H₈⁷⁺ as a square antiprism: a two-sided bound from Temple's inequality, with the next level bounded by Sturmians

An electron moves around these fixed nuclei, with positions (x, y, z) in bohr:
  1: charge 1 at (0.495, 0, 0.294)
  2: charge 1 at (0, 0.495, 0.294)
  3: charge 1 at (−0.495, 0, 0.294)
  4: charge 1 at (0, −0.495, 0.294)
  5: charge 1 at (0.35, 0.35, −0.294)
  6: charge 1 at (−0.35, 0.35, −0.294)
  7: charge 1 at (−0.35, −0.35, −0.294)
  8: charge 1 at (0.35, −0.35, −0.294)
E is the ground-state energy. In atomic units, without the constant repulsion between the nuclei, H = −∇²/2 + V, where V is the sum over the nuclei of −(charge)/(distance from the nucleus). Write Δ for ∇².
A variational calculation with many Gaussians gives E ≈ −9.567 (computed). It guides the search, but the proof does not rely on it. The task is to bound E from both sides, without a basis set. Proved bounds are rounded outwards at each step, and the window comes from the printed bounds.

Let E₁ be the next level among states that are even in x and y, as the lowest one is. On these states (H − E)(H − E₁) ≥ 0, as no level lies between. For a trial state with mean ⟨H⟩ < E₁ and variance σ² = ⟨H²⟩ − ⟨H⟩², that gives
  ⟨H⟩ − σ²/(E₁ − ⟨H⟩) ≤ E ≤ ⟨H⟩ (Temple's inequality).
E₁ may be replaced by a proved lower bound that is still above ⟨H⟩, but not by a variational estimate, which is too high. So first bound E₁ from below.

Let T = (k² − ∇²)/2. By the Birman–Schwinger principle, H has as many levels below −k²/2 as −kT⁻¹V has eigenvalues above k. For one nucleus of charge Z, that operator's eigenvalues are Z/n, and its eigenfunctions are the Sturmians of shell n, which are hydrogen-like orbitals that all have the exponent k. Keep the shells n ≤ N on each nucleus, and raise its other eigenvalues to Z/(N + 1). In the inner product ⟨f|T|g⟩, that gives
  −kT⁻¹V ≤ C + F,
where the number C is the sum of Z/(N + 1) over the nuclei, and F is the sum of Z(1/n − 1/(N + 1)) times the projection on each shell that is kept. F has finite rank, so its eigenvalues are those of a small matrix of the Sturmians' overlaps. These are polynomials times exponentials, such as (1 + kR) exp(−kR) for two 1s Sturmians a distance R apart. If C plus F's second largest eigenvalue on these states is at most k, then E₁ ≥ −k²/2. Here are the smallest such k, rounded up, as shells are added:
  N | size of the matrix | C | k | F's two largest eigenvalues | −k²/2, rounded down
  1 | 3 | 4.000 | 4.49 | 0.934, 0.487 | −10.1
  2 | 13 | 2.667 | 3.59 | 2.227, 0.919 | −6.5
  3 | 34 | 2.000 | 3.48 | 2.945, 1.471 | −6.1
At k = 3.48, the condition was verified in interval arithmetic, which proves E₁ ≥ −6.1.

Terms that are alike share a coefficient, and are written as sums:
  Σ is over all the nuclei
  Σ_K is over the pairs (1, 2), (1, 4), (2, 3), (3, 4), (5, 6), (5, 8), (6, 7) and (7, 8), 0.70 apart
  Σ_L is over the pairs (1, 5), (1, 8), (2, 5), (2, 6), (3, 6), (3, 7), (4, 7) and (4, 8), 0.70 apart
  Σ_M is over the pairs (1, 3), (2, 4), (5, 7) and (6, 8), 0.99 apart
  Σ_T is over the triples (1, 2, 5), (1, 4, 8), (2, 3, 6), (3, 4, 7), (5, 6, 2), (5, 8, 1), (6, 7, 3) and (7, 8, 4)
  Σ_U is over the triples (1, 2, 3), (1, 4, 3), (2, 1, 4), (2, 3, 4), (5, 6, 7), (5, 8, 7), (6, 5, 8) and (6, 7, 8)
Inside a sum, a, b and d are the electron's distances from the first, second and third nucleus. So |∇a| = 1 and Δa = 2/a, and c = ∇a·∇b is the cosine of the angle between the directions to the two nuclei. Also r² = x² + y² + z².

Now take ψ = P, with P a combination of Slater-like functions, so that Hψ = VP − ΔP/2. The variance is the mean square of Hψ/ψ − ⟨H⟩, the deviation of the local energy. The tables of regions show where that is large, but do not steer the search. Each round scans a fixed list of functions, with exponents and constants sized from the variational calculation, skipping any that are nearly combinations of those in use. Of the candidates that do not raise ⟨H⟩ too far, it keeps the one that gives the least σ². The others shown are sampled afterwards, favouring a low σ² or ⟨H⟩ but leaving out near-ties with the one kept. These rounds are only computed, and the last state is then treated rigorously.

Using the computed E, draw an exponent at random near 0.9√(−2E), and round it. Start with equal orbitals on all the nuclei, P = Σ(exp(−3.8a)).
Then ⟨H⟩ ≈ −9.1 and σ² ≈ 28. Temple's correction is about 28/3.0 ≈ 9.3.

Round 1. The variance comes from these regions:
  region | probability | share of σ² | mean deviation there
  within 0.2 of a nucleus | 15% | 86% | 7
  in between | 84% | 14% | −1.3
  over 1 from every nucleus | 1% | under 0.5% | −0.17
Some of the candidates have these Laplacians:
  f = Σ_L(exp(−0.76a − 3.04b) + exp(−3.04a − 0.76b)), Δf = Σ_L((−1.52/a − 6.08/b + 0.5776(17 + 8c)) exp(−0.76a − 3.04b) + (−6.08/a − 1.52/b + 0.5776(17 + 8c)) exp(−3.04a − 0.76b)).
  f = exp(−3.8√(1 + r²)), Δf = (14.44r²/(1 + r²) + 3.8r²/((1 + r²)√(1 + r²)) − 11.4/√(1 + r²)) exp(−3.8√(1 + r²)).
  f = Σ_K(exp(−1.9a − 1.9b)), Δf = Σ_K((−3.8/a − 3.8/b + 7.22(1 + c)) exp(−1.9a − 1.9b)).
  f = Σ_K((a − b)² exp(−1.9a − 1.9b)), Δf = Σ_K((4(a − b)/a − 3.8(a − b)²/a − 4(a − b)/b − 3.8(a − b)²/b + 4(1 − c) + 7.22(1 + c)(a − b)²) exp(−1.9a − 1.9b)).
With the coefficients that minimize σ² for each of the 83 candidates, the results include:
  function | its coefficient | ⟨H⟩ | σ²
  Σ_L(exp(−0.76a − 3.04b) + exp(−3.04a − 0.76b)) | −1.4 | −9.432 | 1.90
  exp(−3.8√(1 + r²)) | 160 | −9.499 | 0.513
  Σ_M(exp(−3.8b)/(0.5 + a) + exp(−3.8a)/(0.5 + b)) | −3.5 | −9.148 | 23.9
  Σ_K(exp(−1.9a − 1.9b)) | −9.6 | −9.520 | 0.850
  Σ_U(exp(−1.3a − 1.3b − 1.3d)) | 18 | −9.489 | 1.02
  Σ_K((a − b)² exp(−1.9a − 1.9b)) | −2.4 | −9.516 | 0.895
Keep exp(−3.8√(1 + r²)). Rounded, P = Σ(exp(−3.8a)) + 160 exp(−3.8√(1 + r²)).
Then ⟨H⟩ ≈ −9.50 and σ² ≈ 0.51. Temple's correction is about 0.51/3.4 ≈ 0.15.

Round 2. The variance comes from these regions:
  region | probability | share of σ² | mean deviation there
  within 0.2 of a nucleus | 10% | 19% | −0.6
  in between | 88% | 76% | within ±0.05
  over 1 from every nucleus | 2% | 5% | 1.3
Some of the candidates have these Laplacians:
  f = Σ_M(exp(−1.9a − 1.9b)/(a + b)), Δf = Σ_M((−3.8/(a(a + b)) − 3.8/(b(a + b)) + 7.22(1 + c)/(a + b) − 2/(a(a + b)²) − 2/(b(a + b)²) + 7.6(1 + c)/(a + b)² + 4(1 + c)/(a + b)³) exp(−1.9a − 1.9b)).
  f = Σ_L(b² exp(−3.8a) + a² exp(−3.8b)), Δf = Σ_L((6 − 7.6b²/a + 14.44b² − 15.2bc) exp(−3.8a) + (6 − 7.6a²/b + 14.44a² − 15.2ac) exp(−3.8b)).
  f = Σ_M(ab exp(−1.9a − 1.9b)), Δf = Σ_M((2a/b + 2b/a − 3.8a(2 + c) − 3.8b(2 + c) + 2c + 7.22ab(1 + c)) exp(−1.9a − 1.9b)).
With the coefficients that minimize σ² for each of the 82 candidates, the results include:
  function | its coefficient | ⟨H⟩ | σ²
  Σ_M(exp(−1.9a − 1.9b)/(a + b)) | 1.7 | −9.520 | 0.425
  Σ_L(b² exp(−3.8a) + a² exp(−3.8b)) | −0.32 | −9.558 | 0.141
  Σ_L(exp(−3.8b)/(0.5 + a) + exp(−3.8a)/(0.5 + b)) | −2.4 | −9.536 | 0.289
  Σ_M(ab exp(−1.9a − 1.9b)) | −7.1 | −9.560 | 0.162
Keep Σ_L(b² exp(−3.8a) + a² exp(−3.8b)). Rounded, P = Σ(exp(−3.8a)) + 120 exp(−3.8√(1 + r²)) − 0.3 Σ_L(b² exp(−3.8a) + a² exp(−3.8b)).
Then ⟨H⟩ ≈ −9.557 and σ² ≈ 0.14. Temple's correction is about 0.14/3.5 ≈ 0.040.

Round 3. The variance comes from these regions:
  region | probability | share of σ² | mean deviation there
  within 0.2 of a nucleus | 11% | 32% | −0.3
  in between | 88% | 67% | 0.03
  over 1 from every nucleus | 1% | 1% | 0.12
Some of the candidates have these Laplacians:
  f = Σ_K(exp(−0.76a − 3.04b) + exp(−3.04a − 0.76b)), Δf = Σ_K((−1.52/a − 6.08/b + 0.5776(17 + 8c)) exp(−0.76a − 3.04b) + (−6.08/a − 1.52/b + 0.5776(17 + 8c)) exp(−3.04a − 0.76b)).
  f = Σ_K(ab exp(−5a − 5b)), Δf = Σ_K((2a/b + 2b/a − 10a(2 + c) − 10b(2 + c) + 2c + 50ab(1 + c)) exp(−5a − 5b)).
With the coefficients that minimize σ² for each of the 80 candidates, the results include:
  function | its coefficient | ⟨H⟩ | σ²
  Σ_K(exp(−0.76a − 3.04b) + exp(−3.04a − 0.76b)) | 4.9 | −9.5646 | 0.0426
  Σ_K(ab exp(−5a − 5b)) | 15 | −9.5617 | 0.0834
  Σ_L(exp(−0.76a − 3.04b) + exp(−3.04a − 0.76b)) | −0.12 | −9.5595 | 0.138
Keep Σ_K(exp(−0.76a − 3.04b) + exp(−3.04a − 0.76b)). Rounded, P = Σ(exp(−3.8a)) + 570 exp(−3.8√(1 + r²)) − 1.8 Σ_L(b² exp(−3.8a) + a² exp(−3.8b)) + 5 Σ_K(exp(−0.76a − 3.04b) + exp(−3.04a − 0.76b)).
Then ⟨H⟩ ≈ −9.564 and σ² ≈ 0.044. Temple's correction is about 0.044/3.5 ≈ 0.013.

Round 4. The variance comes from these regions:
  region | probability | share of σ² | mean deviation there
  within 0.2 of a nucleus | 11% | 15% | within ±0.005
  in between | 88% | 82% | within ±0.005
  over 1 from every nucleus | 1% | 3% | −0.20
Some of the candidates have these Laplacians:
  f = exp(−6√(1 + r²)), Δf = (36r²/(1 + r²) + 6r²/((1 + r²)√(1 + r²)) − 18/√(1 + r²)) exp(−6√(1 + r²)).
  f = Σ_L(exp(−3a − 3b)), Δf = Σ_L((−6/a − 6/b + 18 + 18c) exp(−3a − 3b)).
  f = Σ_K(exp(−1.9a − 1.9b)/(a + b)), Δf = Σ_K((−3.8/(a(a + b)) − 3.8/(b(a + b)) + 7.22(1 + c)/(a + b) − 2/(a(a + b)²) − 2/(b(a + b)²) + 7.6(1 + c)/(a + b)² + 4(1 + c)/(a + b)³) exp(−1.9a − 1.9b)).
With the coefficients that minimize σ² for each of the 76 candidates, the results include:
  function | its coefficient | ⟨H⟩ | σ²
  exp(−6√(1 + r²)) | 1300 | −9.5663 | 0.0217
  Σ_L(exp(−3a − 3b)) | 1.7 | −9.5647 | 0.0416
  Σ_T((a + b + d) exp(−1.3a − 1.3b − 1.3d)) | −1.3 | −9.5658 | 0.0298
  Σ_M(ab exp(−1.9a − 1.9b)) | −5.7 | −9.5651 | 0.0340
  Σ_K(exp(−1.9a − 1.9b)/(a + b)) | no gain (meaning under about 1%)
Keep exp(−6√(1 + r²)). Rounded, P = Σ(exp(−3.8a)) + 560 exp(−3.8√(1 + r²)) − 1.7 Σ_L(b² exp(−3.8a) + a² exp(−3.8b)) + 5.6 Σ_K(exp(−0.76a − 3.04b) + exp(−3.04a − 0.76b)) + 1300 exp(−6√(1 + r²)).
Then ⟨H⟩ ≈ −9.5664 and σ² ≈ 0.022. Temple's correction is about 0.022/3.5 ≈ 0.0063.
One more round finds a smaller σ², but it is below the search's preset floor on σ², so that state is not kept, and the search stops.

For the last state kept, integration with interval arithmetic on boxes, with separate bounds at the nuclei and far away, gives −9.56690 ≤ ⟨H⟩ ≤ −9.56583 and σ² ≤ 0.0221. Temple's correction is at most 0.0221/3.46 ≤ 0.00639, which proves −9.57329 ≤ E ≤ −9.56583, a window of 0.0075.